A local average in the Ising antiferromagnet in a field on the square lattice

The infinite square lattice has a site at each integer (x,y). Bonds join sites that differ by (1,0) or (0,1). Each site has a spin + or −, and δᵢⱼ is 1 for equal spins and 0 otherwise, while uᵢ is 1 for + and 0 for −. The Boltzmann weight has a factor (1/2)^δᵢⱼ for each bond and (4/3)^uᵢ for each site. Up to a shift of the energy's zero, that is H = −ΣJσᵢσⱼ − hΣσᵢ with βJ = −0.347 and βh = 0.144. Bound ⟨uᵢ⟩ on site (0,0), averaged over the lattice's symmetries, in any periodic Gibbs state.

Bounds are rounded outwards (lower ones down, upper ones up), and the gaps between them come from the printed numbers.

Averaging over lattice symmetries keeps a state Gibbs. In a Gibbs state any finite set of free sites has Boltzmann probabilities given its boundary (the Dobrushin–Lanford–Ruelle equations), but the boundary's distribution is unknown. So any quantity's average lies between its least and greatest conditional mean, and terms that average to zero by symmetry may be added to it first. The tables give these conditional means, with one boundary state for each distinct row of means, and in each ⟨X⟩ is the wanted average.

Let site 0 = (0,0) be free, with the boundary 1 = (1,0), 2 = (−1,0), 3 = (0,1), 4 = (0,−1). Take X = u₀ and Y = (u₁ + u₂ + u₃ + u₄)/4. By symmetry ⟨X⟩ = ⟨Y⟩.
boundary | odds +:− | X | Y | X − (15/31)(X − Y) | X − (46/91)(X − Y)
++++ | 1:12 | 1/13 | 1 | 0.524 | 643/1183
+++− | 1:3 | 1/4 | 3/4 | 61/124 | 0.503
++−− | 4:3 | 4/7 | 1/2 | 0.537 | 0.535
+−−− | 16:3 | 16/19 | 1/4 | 0.556 | 0.543
−−−− | 64:3 | 64/67 | 0 | 0.493 | 0.472
X − (15/31)(X − Y) is least at +++−, so ⟨X⟩ ≥ 61/124. X − (46/91)(X − Y) is greatest at ++++, so ⟨X⟩ ≤ 643/1183.

Let sites 0 = (0,0) and 1 = (0,1) be free, with the boundary 2 = (1,0), 3 = (−1,0), 4 = (0,−1), 5 = (1,1), 6 = (−1,1), 7 = (0,2). Take X = (u₀ + u₁)/2, Y = (u₂ + u₃ + u₄ + u₅ + u₆ + u₇)/6, V = δ₀₁ and W = (δ₀₂ + δ₀₃ + δ₁₅ + δ₁₆)/4. By symmetry ⟨X⟩ = ⟨Y⟩ and ⟨V⟩ = ⟨W⟩.
boundary | odds ++:+−:−+:−− | X | Y | V | W | X − (9/26)(X − Y) + (2/39)(V − W) | X − (17/45)(X − Y)
++++++ | 1:12:12:36 | 13/61 | 1 | 37/61 | 13/61 | 401/793 | 0.510
+++++− | 1:3:12:9 | 17/50 | 5/6 | 2/5 | 17/50 | 0.514 | 0.526
++++−+ | 1:3:12:9 | 17/50 | 5/6 | 2/5 | 33/100 | 0.514 | 0.526
++++−− | 4:3:48:9 | 59/128 | 2/3 | 13/64 | 39/128 | 0.527 | 2327/4320
+++−−+ | 4:3:48:9 | 59/128 | 2/3 | 13/64 | 19/128 | 0.535 | 2327/4320
+++−−− | 16:3:192:9 | 227/440 | 1/2 | 5/44 | 31/440 | 0.513 | 0.510
++−++− | 4:12:12:9 | 16/37 | 2/3 | 13/37 | 16/37 | 0.509 | 0.521
++−+−+ | 4:12:12:9 | 16/37 | 2/3 | 13/37 | 69/148 | 0.508 | 0.521
++−+−− | 16:12:48:9 | 46/85 | 1/2 | 5/17 | 141/340 | 0.521 | 0.526
++−−−+ | 16:12:48:9 | 46/85 | 1/2 | 5/17 | 49/170 | 0.527 | 0.526
++−−−− | 64:12:192:9 | 166/277 | 1/3 | 73/277 | 97/554 | 0.512 | 0.499
+−++−+ | 4:12:12:9 | 16/37 | 2/3 | 13/37 | 1/2 | 0.506 | 0.521
+−++−− | 16:12:48:9 | 46/85 | 1/2 | 5/17 | 1/2 | 0.516 | 0.526
+−+−−+ | 16:12:48:9 | 46/85 | 1/2 | 5/17 | 127/340 | 0.523 | 0.526
+−+−−− | 64:12:192:9 | 166/277 | 1/3 | 73/277 | 0.288 | 0.506 | 0.499
+−−+−− | 64:48:48:9 | 112/169 | 1/3 | 73/169 | 1/2 | 0.545 | 0.538
+−−−−+ | 64:48:48:9 | 112/169 | 1/3 | 73/169 | 283/676 | 0.549 | 0.538
+−−−−− | 256:48:192:9 | 376/505 | 1/6 | 53/101 | 0.306 | 0.556 | 0.526
−−+−−+ | 64:48:48:9 | 112/169 | 1/3 | 73/169 | 57/169 | 0.554 | 0.538
−−+−−− | 256:48:192:9 | 376/505 | 1/6 | 53/101 | 129/505 | 0.558 | 0.526
−−−−−− | 1024:192:192:9 | 0.858 | 0 | 0.729 | 0.142 | 0.591 | 0.534
X − (9/26)(X − Y) + (2/39)(V − W) is least at ++++++, so ⟨X⟩ ≥ 401/793. X − (17/45)(X − Y) is greatest at ++++−− and +++−−+, so ⟨X⟩ ≤ 2327/4320.

Using every such identity gives a linear program for the boundary states' probabilities. Each row below adds one set of free sites, which replaces any that it contains. Gaps are relative to |⟨uᵢ⟩ − 1/2|, the distance from random states, which is 0.0213 at the last row's midpoint.
region added | unknowns | ⟨uᵢ⟩ ≥ | ⟨uᵢ⟩ ≤ | gap | time
each single site | 6 | 0.492 | 0.544 | 244% | <0.01 s
(0,0), (0,1) | 24 | 0.515 | 0.529 | 66% | 0.01 s
(0,0), (1,0), (0,1) | 72 | 0.5167 | 0.5264 | 46% | 0.03 s
(0,0), (0,1), (0,2) | 156 | 0.5167 | 0.5257 | 42% | 0.08 s
(0,0), (1,0), (0,1), (1,1) | 127 | 0.5167 | 0.5256 | 42% | 0.05 s
(1,−1), (0,0), (1,0), (2,0), (1,1) | 94 | 0.5167 | 0.5251 | 39% | 0.06 s
(1,−1), (0,0), (1,0), (2,0), (0,1), (1,1) | 272 | 0.5182 | 0.5244 | 29% | 0.6 s
(1,−1), (2,−1), (0,0), (1,0), (2,0), (0,1), (1,1) | 288 | 0.5185 | 0.5242 | 27% | 1 s
(1,−1), (0,0), (1,0), (2,0), (0,1), (1,1), (2,1), (1,2) | 576 | 0.5187 | 0.5239 | 24% | 6 s

In row 6, the range is [0.1212, 0.9029] from one region and its own symmetries alone, [0.5140, 0.5281] with identities between single sites and [0.5167, 0.5258] with those between pairs. The largest shifts, in total variation, that each neighbour alone can cause in a site's distribution sum to as much as 4×9/28 ≈ 1.29, so Dobrushin's criterion does not apply. With the weight (1/2)^(δᵢⱼ) changed to w^(δᵢⱼ), row 6 gives [0.5004, 0.5135] at w = 1/5, [0.5036, 0.5174] at w = 1/3, [0.5342, 0.5363] at w = 2/3 and [0.5476, 0.5480] at w = 4/5.